The transverse-field Ising model on a 14-site fragment of the face-centred cubic lattice, at Γ = 0.5

With Pauli matrices on 14 sites, H = C − Γ Σ Xᵢ and C = Σ J ZᵢZⱼ over 29 bonds:
J = 1 on 1–4, 1–8, 1–10, 1–12, 2–4, 2–5, 2–10, 2–11, 2–13, 3–5, 3–9, 3–11, 3–14, 4–6, 4–10, 4–12, 4–13, 5–7, 5–11, 5–13, 5–14, 6–12, 7–14, 8–10, 9–11, 10–12, 10–13, 11–13, 11–14
Bound the lowest energy E₀.

Bounds are rounded outwards (lower ones down, upper ones up), and the values g(b) are rounded down before they are summed. Errors come from the printed bounds.

C is least, −13, in 8 configurations, such as {1,2,3,6,7,10,11} down, which frustrates 1–10, 2–10, 2–11, 3–11, 4–12, 4–13, 5–13, 5–14. So −13 − 14×0.5 = −20 ≤ E₀ ≤ −13. Give each site half of its bonds' energy, of size at most ½Σ|J|. Xᵢ anticommutes with that, so E₀ ≥ −4×√(0.5² + 1²) − 4×√(0.5² + 2²) − 2×√(0.5² + 2.5²) − 4×√(0.5² + 3²) ≥ −29.983. That ignores frustration. Sharing out only 0.1C, and bounding the rest by C's minimum, E₀ ≥ −0.9×13 − 4×√(0.5² + 0.1²) − 4×√(0.5² + 0.2²) − 2×√(0.5² + 0.25²) − 4×√(0.5² + 0.3²) ≥ −19.345.

No off-diagonal element is positive, so E₀ ≥ min Hψ/ψ over configurations, for any ψ > 0 (Barta). Take ψ = r^(C/2) with r = 0.666. If flipping site i raises C by 2bᵢ, then Hψ/ψ = Σ g(bᵢ) with g(b) = −b/2 − 0.5×0.666ᵇ, which is at least −3.044 at b = 6, −2.566 at 5, −2.099 at 4, −1.648 at 3, −1.222 at 2, −0.833 at 1, −0.5 at 0, −0.251 at −1, −0.128 at −2, −0.193 at −3, −0.542 at −4, −1.316 at −5, −2.73 at −6. The worst configuration at 7 of the 20 values of C:
C | configurations | down spins of the worst | Hψ/ψ
−13 | 8 | {1,2,3,6,7,10,11} | 12g(2) + 2g(1) ≥ −16.33
−11 | 200 | {4,5,10,11} | 4g(4) + 2g(3) + 8g(0) ≥ −15.692
−9 | 288 | {1,2,3,6,7,10} | g(4) + g(3) + 7g(2) + 3g(0) + g(−1) + g(−2) ≥ −14.18
−1 | 2912 | {1,2,6,7,10} | g(3) + 7g(2) + g(−1) + 3g(−2) + 2g(−4) ≥ −11.921
7 | 608 | {1,2,6} | g(5) + g(4) + g(2) + 3g(0) + 3g(−2) + g(−3) + 4g(−4) ≥ −10.132
13 | 332 | {1,6,7} | g(4) + 2g(2) + 2g(0) + 3g(−2) + 3g(−4) + 2g(−5) + g(−6) ≥ −12.915
29 | 2 | {} | 4g(−2) + 4g(−4) + 2g(−5) + 4g(−6) ≥ −16.232
The other 13 values of C give at least −14.724, so Barta's bound is E₀ ≥ −16.33.

The eigenvector certifies −14.34370 ≤ E₀ ≤ −14.34369. It has mean X ≈ 0.49, and weight ≈ 0.25 on the 8 minima of C. Optimized Barta and Rayleigh bounds, with sizes counted after symmetry, and errors from that upper end relative to the 1.34369 that it gains below −13:
  log ψ ∝ C (1 parameter): −16.325 (147%) and −14.034 (23%)
  a weight per bond (8 parameters, 0.1 s): −15.453 (83%) and −14.175 (13%)
  + ZᵢZⱼ at distance 2 (13 parameters, 0.2 s): −14.964 (46%) and −14.278 (4.9%)
  + all ZᵢZⱼ (19 parameters, 0.2 s): −14.909 (42%) and −14.293 (3.8%)
  + any function of each bᵢ (28 parameters, 0.8 s): −14.538 (14%) and −14.309 (2.6%)
Minimizing ⟨H⟩ subject only to ⟨O†O⟩ ≥ 0 needs no enumeration. It gives −16.255 (142%; 61 moments) with O spanned by 1 and single Paulis, −15.498 (86%; 164 moments) with bond ZZ too and −14.431 (6.5%; 1125 moments, 3 s) with all bond strings.

The two simple lower bounds at other fields, each retuned, with wC shared out among the sites and the rest bounded by C's minimum:
Γ | w | anticommutation ≥ | r | Barta ≥ | E₀ ≤
0.25 | 0.05 | −16.18 | 0.586 | −14.33 | −13.31
1 | 0.2 | −25.69 | 0.7512 | −21.28 | −18.76
3 | 0.65 | −51.05 | 0.874 | −46.01 | −43.89
10 | 1 | −143.37 | 0.9541 | −141.54 | −140.66